Zero-energy scattering off a soft barrier

(a) In three dimensions H = −∇² + V (ħ²/2m = 1), with V = 100r − 100r² for r < 1 and V = 0 beyond. The regular zero-energy solution with ℓ = 0 has the radial part 1 − a/r outside. Enclose a.
(b) The regular zero-energy solution with ℓ = 2 has the radial part r²(1 − a/r⁵) outside. The rest is as in (a).

Bounds are rounded outwards (lower ones down, upper ones up). Gaps and percentages come from the rounded numbers as printed.

(a) Write that part as f. Then f + Kf = 1, where K takes each rⁿ in Vf to (n + 3 − rⁿ⁺²)/((n + 2)(n + 3)). K is positive for the product (f, g) = ∫Vfg r²dr, and a = (1, (1 + K)⁻¹1). The Born terms are mₖ = (1, Kᵏ1).

m₀ = (1, 1) = 25 − 20 = 5. As K ≥ 0, a ≤ 5.

K1 = 25/3 − 25r³/3 + 5r⁴, so m₁ = (1, K1) = 625/3 − 500/3 − 2500/21 + 500/3 − 500/9 = 2125/63. Schwinger's a ≥ 2(1, g) − (g, (1 + K)g) with constant g gives a ≥ m₀²/(m₀ + m₁) = 5²/(2440/63) = 315/488 > 0.645.

m₂ = (K1, K1) = 15625/9 − 12500/9 − 125000/63 + 25000/9 − 25000/27 + 6250/9 − 12500/9 + 8125/9 − 2500/13 = 567500/2457. The same step on m₀ − a = (1, K(1 + K)⁻¹1) gives a ≤ m₀ − m₁²/(m₁ + m₂) = 5 − (2125/63)²/(650375/2457) < 0.702.

So 0.645 ≤ a ≤ 0.702, a gap of 8.4% of a itself. Numerically (uncertified) a ≈ 0.6815. On the same scale the lower bound misses it by 5.4%, and the upper bounds 5.000 and 0.702 by 634% and 3.0%. The partial sums of the Born series Σ(−1)ᵏmₖ are 5.00, −28.7 and 202, and it diverges, since its terms have begun to grow.

(b) Write that part as r²f. Then f + Kf = 1, where K takes each rⁿ in Vf to ((n + 7)/5 − rⁿ⁺²)/((n + 2)(n + 7)). K is positive for the product (f, g) = (1/5)∫Vfg r⁶dr, and a = (1, (1 + K)⁻¹1).

m₀ = (1, 1) = 5/2 − 20/9 = 5/18. As K ≥ 0, a ≤ 5/18 < 0.2778.

K1 = 5/3 − 25r³/6 + 25r⁴/9, so m₁ = (1, K1) = 25/6 − 100/27 − 250/33 + 625/54 − 500/117 = 725/3861. Schwinger's a ≥ 2(1, g) − (g, (1 + K)g) with constant g gives a ≥ m₀²/(m₀ + m₁) = (5/18)²/(3595/7722) = 715/4314 > 0.1657.

m₂ = (K1, K1) = 125/18 − 500/81 − 2500/99 + 3125/81 − 5000/351 + 3125/126 − 4375/81 + 3125/81 − 12500/1377 = 22375/153153. The same step on m₀ − a = (1, K(1 + K)⁻¹1) gives a ≤ m₀ − m₁²/(m₁ + m₂) = 5/18 − (725/3861)²/(11800/35343) < 0.1722.

So 0.1657 ≤ a ≤ 0.1722, a gap of 3.8% of a itself. Numerically (uncertified) a ≈ 0.17109. On the same scale the lower bound misses it by 3.2%, and the upper bounds 0.2778 and 0.1722 by 62% and 0.65%. The partial sums of the Born series Σ(−1)ᵏmₖ are 0.278, 0.0900 and 0.236.